Effective mass along ∇x from the ground state's density, in an orthorhombic lattice with space group Pcc2

In the infinite continuum, H = −∇² + (∇²√ρ)/√ρ has ground state √ρ, where

ρ = 1 + 0.25 C₁ + 0.15 C₂ + 0.2 C₃ − 0.35 C₄
C₁ = cos x
C₂ = cos y
C₃ = sin x sin y cos z
C₄ = sin 2x sin y sin z

The coordinates are the phases of the reciprocal basis vectors, in which ∇² = ∂x² + 1.5∂y² + 2∂z². For small k along ∇x the lowest band is φ|k|². Bound φ = m/m*, which is also a mean-field condensate's superfluid fraction at this density.

Bounds are rounded outwards (lower ones down, upper ones up). Percentages come from the printed numbers.

For periodic u, the state √ρ exp(iκ(x + u)) has energy κ²J, where J = ⟨ρ|∇(x + u)|²⟩ is a mean over the cell. The best u is exact to order κ², so φ = min J. Subdividing the cell proves 0.41 ≤ ρ ≤ 1.59, so φ ≥ 0.41. By Cauchy–Schwarz, any conserved current also gives a lower bound. A uniform one gives φ ≥ 1/⟨1/ρ⟩ ≥ 0.93, and straight streamlines (Leggett) the mean of each line's harmonic mean, φ ≥ 0.94. At fixed x, ρ averages to 1 + 0.25 cos x, so the best u(x) gives the harmonic mean of that, φ ≤ 0.969.

Any u has a residual r = ∇·ρ∇(x + u), and correcting it would lower J by exactly ⟨r (−∇·ρ∇)⁻¹ r⟩. Replacing ρ there by its extremes puts the minimum between J − R/0.41 and J − R/1.59, where R = ⟨r (−∇²)⁻¹ r⟩. These 22 waves are needed, with −∇²f = tf:

wave | t | mean square
f₁ = sin x | 1 | 1/2
f₂ = cos x sin y cos z | 4.5 | 1/8
f₃ = cos 2x sin y sin z | 7.5 | 1/8
f₄ = sin x cos y | 2.5 | 1/4
f₅ = sin y cos z | 3.5 | 1/4
f₆ = sin 2x | 4 | 1/2
f₇ = cos x sin y sin z | 4.5 | 1/8
f₈ = cos 2x sin y cos z | 7.5 | 1/8
f₉ = cos x sin 2y cos z | 9 | 1/8
f₁₀ = sin x sin 2z | 9 | 1/4
f₁₁ = sin 2x cos 2y | 10 | 1/4
f₁₂ = cos 2x sin 2y sin z | 12 | 1/8
f₁₃ = sin 2x cos 2z | 12 | 1/4
f₁₄ = cos 3x sin y sin z | 12.5 | 1/8
f₁₅ = sin x cos 2y sin 2z | 15 | 1/8
f₁₆ = sin 4x | 16 | 1/2
f₁₇ = sin 3x sin 2z | 17 | 1/4
f₁₈ = sin 2x cos 2y cos 2z | 18 | 1/8
f₁₉ = sin 4x cos 2y | 22 | 1/4
f₂₀ = sin 3x cos 2y sin 2z | 23 | 1/8
f₂₁ = sin 4x cos 2z | 24 | 1/4
f₂₂ = sin 4x cos 2y cos 2z | 30 | 1/8

∇x·∇C₁ = −f₁, ∇x·∇C₂ = 0, ∇x·∇C₃ = f₂ and ∇x·∇C₄ = 2 f₃. So u = 0 has r = −0.25 f₁ + 0.2 f₂ − 0.7 f₃ and R = 0.25²×(1/2)/1 + 0.2²×(1/8)/4.5 + 0.7²×(1/8)/7.5 ≈ 0.04053, giving 0.901 ≤ φ ≤ 0.975, which gains nothing from below. Next vary u in f₁, f₂ and f₃.

−∇·(C₁∇f₁) = f₆
−∇·(C₂∇f₁) = f₄
−∇·(C₃∇f₁) = −f₈
−∇·(C₄∇f₁) = −(1/2) f₇ − (3/2) f₁₄
−∇·(C₁∇f₂) = (7/4) f₅ + (11/4) f₈
−∇·(C₂∇f₂) = 3 f₉
−∇·(C₃∇f₂) = (1/4) f₆ − (5/8) f₁₁ + (3/4) f₁₃ − (9/8) f₁₈
−∇·(C₄∇f₂) = (3/8) f₁₀ − (3/4) f₁₅ + (7/8) f₁₇ − (5/4) f₂₀
−∇·(C₁∇f₃) = (11/4) f₇ + (19/4) f₁₄
−∇·(C₂∇f₃) = (9/2) f₁₂
−∇·(C₃∇f₃) = −(3/4) f₁₀ + (9/8) f₁₅ + (5/4) f₁₇ − (13/8) f₂₀
−∇·(C₄∇f₃) = f₁₆ − (11/8) f₁₉ − (3/2) f₂₁ + (15/8) f₂₂

With coefficients c₁, c₂ and c₃, J = 1 + 0.25 c₁ − 0.05 c₂ + 0.175 c₃ + 0.5 c₁² + 0.5625 c₂² + 0.9375 c₃². Near its minimum, u = −0.25 f₁ + 0.04 f₂ − 0.09 f₃ has J ≈ 0.95949 and
r = 0.02 f₂ − 0.025 f₃ + 0.0375 f₄ − 0.0175 f₅ + 0.0605 f₆ + 0.105625 f₇ − 0.0775 f₈ − 0.018 f₉ − 0.00825 f₁₀ + 0.005 f₁₁ + 0.06075 f₁₂ − 0.006 f₁₃ + 0.238125 f₁₄ + 0.00975 f₁₅ − 0.0315 f₁₆ + 0.03475 f₁₇ + 0.009 f₁₈ + 0.0433125 f₁₉ − 0.04675 f₂₀ + 0.04725 f₂₁ − 0.0590625 f₂₂.
Then R ≈ 0.00179 (its largest parts being 32% from f₁₄, 26% from f₆ and 17% from f₇), so 0.9551 ≤ φ ≤ 0.9584. The best u has the symmetry of ∇x·∇ρ, and all such waves up to a cutoff give:

symmetrized waves in u | J ≤ | φ ≥ | φ ≤ | width/(1 − φ) | time
11 with t ≤ 7.5 | 0.9584 | 0.9563 | 0.9579 | 3.8% | 9 ms
26 with t ≤ 12 | 0.9584 | 0.9564 | 0.9579 | 3.5% | 1 ms
58 with t ≤ 22 | 0.95754 | 0.95732 | 0.95749 | 0.40% | 1 ms
128 with t ≤ 35.5 | 0.957444 | 0.957421 | 0.957438 | 0.040% | 12 ms
287 with t ≤ 60 | 0.95743319 | 0.95743192 | 0.95743286 | 0.0022% | 24 ms

So 1.0444596 ≤ m*/m ≤ 1.0444607. Second order in ρ − 1 gives 1 − 0.04053, which is provably too high, by about 4.8% of 1 − φ. Along ∇y, φ lies in [0.9833, 0.9834], so that direction is lighter. Along ∇z, φ lies in [0.9933, 0.9934], so that direction is lighter.

Changing the modulation gives:

ρ | second order | certified φ
1 + 0.125 C₁ + 0.075 C₂ + 0.1 C₃ − 0.175 C₄ | 0.9899 | [0.9897, 0.9898]
1 + 0.15 C₂ + 0.2 C₃ − 0.35 C₄ | 0.9907 | [0.9905, 0.9906]
1 + 0.25 C₁ + 0.2 C₃ − 0.35 C₄ | 0.9595 | [0.9576, 0.9577]
1 + 0.25 C₁ + 0.15 C₂ − 0.35 C₄ | 0.9606 | [0.9587, 0.9588]
1 + 0.25 C₁ + 0.15 C₂ + 0.2 C₃ | 0.9676 | [0.9668, 0.9669]